Ground state of 18 particles with the inverse-cube repulsion 1/r³ on an oblate spheroid

18 identical classical particles lie on the spheroid ρ² + (z/0.25)² = 1 (ρ is the distance from the z axis). Each of the 153 pairs adds v = 1/r³, with r the straight-line distance. Enclose the lowest energy E₀ over all configurations.

Bounds are rounded outwards (lower ones down, upper ones up). Gaps come from the printed bounds.

The tangent in r² at r = 1.46 gives v ≥ 0.8033 − 0.22612r² (rounded outwards). All points lie in a ball of squared radius 1, so Σ_pairs r² ≤ 324, and E₀ ≥ 49. A regular 18-gon at ρ = 1 has the distances 0.347, 0.684, 1, 1.286, 1.532, 1.732, 1.879, 1.97, 2. Unrounded, they give v = 23.9, 3.12, 1.00, 0.471, 0.278, 0.192, 0.151, 0.131, 0.125, so E₀ ≤ 528.

The best of 600 numerical descents (point group D3d), with its particles grouped by place on the meridian, and with distances and energies from the unrounded positions:
particles | ρ | z | azimuths φ (°) | nearest r | Σv within
3 | 0.423 | 0.227 | 75 195 315 | 0.62 | 7.643
12 | 1 | −0.01 to 0.01 | 0 30 60 90 120 150 180 210 240 270 300 330 | 0.516 | 107.533
3 | 0.423 | −0.227 | 15 135 255 | 0.62 | 7.643
Pairs between rows add 48.241 (1 with 2), 28.612 (1 with 3), 48.241 (2 with 3). The total, verified and rounded up, gives E₀ ≤ 247.92.

Let K(x, x′) = Σ_m K_m(s, s′) cos m(φ − φ′), s being the place on the meridian. If each K_m is a positive semidefinite form in a few functions of s, then Σ_ij K, with i = j included, is a sum of squares. Subtracting it and sharing the one-body terms among the pairs gives E₀ ≥ 153 min [v − 2K(x, x′) + W(x) + W(x′)] with W = −K(x, x)/17. With functions adapted to the trial configuration above, a semidefinite program picks K at sampled positions, and the minimum is then bounded rigorously on small cells that cover all positions. Its dual, the relaxed optimum, is a pair distribution that no configuration need have. The table gives its (uncertified) particle count and mean z in zones cut midway between the rows above. Gaps are relative to 18a|v′(a)| = 393, with a = 0.516 the median nearest distance.
functions for m = 0, 1, … | relaxed optimum | lower bound | gap | seconds
4 1 1 1 1 | 1.58 at 0.24, 14.82 at ≈0, 1.6 at −0.24 | 162.2 | 22% | 6.3
5 3 2 1 1 1 | 1.99 at 0.23, 14.04 at ≈0, 1.97 at −0.23 | 205.0 | 11% | 7.1
7 5 4 3 2 1 1 1 1 | 3.02 at 0.23, 11.97 at ≈0, 3.01 at −0.23 | 238.17 | 2.5% | 8.8
10 7 7 5 5 3 3 3 2 1 1 1 | 3.28 at 0.22, 11.44 at ≈0, 3.28 at −0.22 | 246.33 | 0.40% | 18
12 11 9 9 7 7 6 5 4 3 3 3 2 1 1 1 1 | 3.24 at 0.22, 11.52 at ≈0, 3.24 at −0.22 | 246.85 | 0.27% | 35

A harmonic costs nothing on a thin ring where its own sum vanishes. On the trial's largest row, the unrounded angles give Σ_ij cos m(φ − φ′) = 0, 0, 0, 0, 0, 0.003, 0, 0, 0, 0, 0, 143.99, 0, 0 for m = 1 to 14. Of the best kernel's gap of 1.07 (with shares from unrounded values), 39% is the trial's Σ_ij K, led by m = 0 (39%). Passing from sampled positions to whole cells loses 22%, and the rest is pairs above the minimum.

The number n of particles with |z| < 0.25 cos(π/4) ≈ 0.177 is 12 in the trial and 11.52 in the best kernel's relaxed optimum. Once n is fixed, pairs with two, one or no particles there can have separate minima. For n = 12 a new kernel gives 66 × 1.80599 + 72 × 1.55716 + 15 × 1.06433 ≥ 247.27. One more kernel is made for n = 0 to 11 together and one for n = 13 to 18 together (87 s in all), and each n takes the best bound from any kernel, the earlier ones included:
n | E, at least
0 to 9 | 254.88
10 | 251.50
11 | 247.82
12 | 247.27
13 | 252.72
14 | 261.03
15 to 18 | 268.94
Bounds above 247.92 rule out all but n = 11 and 12 for a ground state. In all, 247.27 ≤ E₀ ≤ 247.92, a gap of 0.17% against the tangent's 51%.